Moment hierarchy for the spin-1/2 Heisenberg model on a 2/7-depleted triangular lattice, J = (1, 0.2, 0.2, 0.4)

Spins 1/2 sit on an infinite triangular lattice with 2/7 of its sites removed. Its 2D cell has five sites (A1, A2, B, C1, C2), and C2(−1,0) is C2 shifted by (−1,0) cells. Each cell's nine bonds form four symmetry classes:
class 1, J₁ = 1: C1–C2, C1–C2(−1,0) (making chains)
class 2, J₂ = 0.2: A1–B, A1–B(−1,0), A2–B, A2–B(−1,0) (making one-dimensional strands)
class 3, J₃ = 0.2: A1–C1, A2–C2(0,−1) (making dimers)
class 4, J₄ = 0.4: A1–A2 (making dimers)
H = Σ J Sᵢ·Sⱼ counts each bond once, with ħ = 1. Bound the ground-state energy per site, e.

Bounds and proved ranges are rounded outwards (lower ends down, upper ends up), and a tiny safety margin can shift even round values. Gaps and percentages come from the printed numbers.

Let c₁, c₂, c₃, c₄ be the means of ⟨S·S⟩ over each class. Then e = 0.4 c₁ + 0.16 c₂ + 0.08 c₃ + 0.08 c₄. Adding angular momenta shows 2c₁ ≥ −1 on a two-arm star (C1, C2, C2(−1,0)), 2c₁ + c₃ ≥ −5/4 on a three-arm star (C1, A1, C2, C2(−1,0)) and 2c₂ + c₄ ≥ −3/4 on a triangle (A1, A2, B). Multiplying by 0.12, 0.08 and 0.08 and summing gives e ≥ −0.2800.

Any state bounds e from above. These repeat a unit along the given cell vectors, perhaps with commuting or disjoint gates on top, so that interval arithmetic can evaluate them on the infinite lattice.
optimized unit | repeated by | e ≤
ten unentangled spins | (1,0) (1,−2) | −0.15 + 10⁻⁶
ten spins with 18 commuting gates exp(−iθSᶻSᶻ), one a bond, in local axes | (1,0) (1,−2) | −0.2280
one 16-site and one 4-site cluster | (3,−1) (1,1) | −0.2325
one 15-site cluster joined by two 4-site and one 3-site gate | (2,−1) (1,1) | −0.2401

The matrix ⟨P†Q⟩ over any list of operators is positive semidefinite in every state. A ground state averaged over symmetries keeps its energy, so entries can be equated under translations and 4 point operations, and many vanish or coincide by spin symmetries and time reversal. Optimizing over the remaining entries, or moments, is a semidefinite program, whose dual certificate is verified in interval arithmetic. Lists are centred on A1, B and C1, with 1 included, and reach is the sum of an operator's sites' distances from the centre, in bonds. For example, with A1, B, C1 as sites 0 to 2, the matrix's real part, summed over components, includes
P \ Q | S₀ | S₁ | S₂ | iS₀×S₁ | iS₀×S₂
S₀ | 3/4 | c₂ | c₃ | −c₂ | −c₃
S₁ | c₂ | 3/4 | ⟨S₁·S₂⟩ | c₂ | 0
S₂ | c₃ | ⟨S₁·S₂⟩ | 3/4 | 0 | c₃
iS₀×S₁ | −c₂ | c₂ | 0 | 3/8 − (1/2)c₂ | (1/2)⟨S₁·S₂⟩
iS₀×S₂ | −c₃ | 0 | c₃ | (1/2)⟨S₁·S₂⟩ | 3/8 − (1/2)c₃

rung | operators added (how many at each centre) | moments | e ≥ | relative gap to −0.2401 | uncertified c₁, c₂, c₃, c₄ | seconds
1 | Sᵢ to reach 1 (5+5+4) | 11 | −0.4501 | 87% | −0.75, −0.37, −0.75, −0.38 | <0.1
2 | Sᵢ to reach 4 (37+33+37) | 109 | −0.4501 | 87% | −0.75, −0.38, −0.75, −0.37 | <0.1
3 | Sᵢ·Sⱼ on bonds to reach 4 (15+14+12) | 154 | −0.3181 | 32% | −0.56, −0.22, −0.40, −0.30 | <0.1
4 | Sᵢ×Sⱼ on bonds to reach 6 (31+28+33) | 407 | −0.2609 | 8.7% | −0.45, −0.22, −0.26, −0.31 | 0.3
5 | rank-2 SᵢSⱼ on bonds to reach 4 (15+14+12) | 407 | −0.2602 | 8.4% | −0.45, −0.19, −0.25, −0.37 | 0.3
6 | products of spins two steps apart to reach 3 (51+42+30) | 871 | −0.2566 | 6.9% | −0.45, −0.19, −0.23, −0.36 | 0.8
7 | three-spin products to reach 3 (56+56+40) | 1356 | −0.2533 | 5.5% | −0.45, −0.18, −0.19, −0.38 | 2
8 | Sᵢ to reach 6 (77+75+76); Sᵢ×Sⱼ on bonds to reach 10 (89+86+81); products of spins two steps apart to reach 5 (120+108+123) | 4396 | −0.2510 | 4.5% | −0.44, −0.17, −0.18, −0.40 | 33
Rank 2 is the symmetric traceless part of the tensor product, and pairs two steps apart get all three products. Three-spin products live on connected triples, as Sᵢ(Sⱼ·Sₖ) and Sᵢ·(Sⱼ×Sₖ). The levels of a two-arm star require 2c₁ ≥ −1, but rungs 1, 2 and 3 have −1.50, −1.50 and −1.12. Rung 4 has −0.90.

Starting from rung 7's −0.2533, each group of operators is either dropped or extended by one shell, and the extensions' gains were used to choose rung 8:
operators | e ≥ if dropped | next reach (how many) | moments | e ≥ if extended
Sᵢ | −0.2563 | 5 (56+55+54) | 1723 | −0.2531
Sᵢ·Sⱼ on bonds | −0.2533 | 5 (29+26+27) | 1502 | −0.2533
Sᵢ×Sⱼ on bonds | −0.2571 | 7 (47+46+51) | 1742 | −0.2522
rank-2 SᵢSⱼ on bonds | −0.2533 | 5 (29+26+27) | 1502 | −0.2533
products of spins two steps apart | −0.2541 | 4 (96+108+93) | 2153 | −0.2526
three-spin products | −0.2566 | 4 (80+80+40) | 1711 | −0.2533
Dropping Sᵢ×Sⱼ on bonds costs most, 0.0038 or 29% of that rung's gap. Of the extensions that were run, that of Sᵢ×Sⱼ on bonds gains most, 0.0011 or 8.3% of that rung's gap. Adding Sᵢ·Sⱼ on bonds gained 0.132 at first, but none of that is lost by dropping them now.

Rung 8 raises the −0.2800 worked out above to −0.2510, with a separate certificate that isn't printed. So −0.2510 ≤ e ≤ −0.2401, which is 0.0901 to 0.1010 below the unentangled state's −0.15. Diagonalizing 20 sites with periods (2,0) (1,−2) gives an uncertified −0.2630, which the lower bound rules out for the infinite lattice. Minimizing and maximizing a mean under rung 7 and e ≤ −0.2401 bounds it too.
symmetry-averaged mean | rung 8, uncertified | best trial state | proved range
c₁ | −0.444 | −0.434 | −0.458 to −0.392
c₂ | −0.170 | −0.098 | −0.337 to 0.027
c₃ | −0.180 | −0.105 | not run
c₄ | −0.396 | −0.532 | ≤ 0.119
S·S on A1–C2 (2 steps) | 0.135 | not run | −0.081 to 0.224
S·S on A1–A1(1,0) (2 steps) | 0.126 | not run | ≥ −0.313
S·S on A1–C1(1,0) (3 steps) | −0.132 | not run | −0.296 to 0.133
S·S on A1–A2(0,1) (3 steps) | −0.163 | not run | not run
S·S on A1–C2(1,0) (4 steps) | 0.132 | not run | not run

At other values of J₂, rung 7 and a state with commuting gates, its repeating unit and angles chosen afresh for each row, give these bounds, beside the rung's uncertified means:
J₂ | e ≥ | e ≤ | relative gap | c₁ | c₂ | c₃ | c₄ | S·S on A1–C2
−0.4 | −0.2561 | −0.2388 | 7.2% | −0.44 | 0.19 | −0.23 | 0.01 | 0.18
−0.2 | −0.2494 | −0.2262 | 10% | −0.45 | 0.01 | −0.15 | −0.69 | 0.10
0 | −0.2481 | −0.2251 | 10% | −0.45 | 0.00 | −0.13 | −0.72 | 0.09
0.4 | −0.2944 | −0.2675 | 10% | −0.45 | −0.30 | −0.22 | −0.03 | 0.16
0.6 | −0.3509 | −0.3226 | 8.8% | −0.45 | −0.36 | −0.21 | 0.24 | 0.16
1 | −0.4678 | −0.4331 | 8.0% | −0.45 | −0.37 | −0.20 | 0.25 | 0.16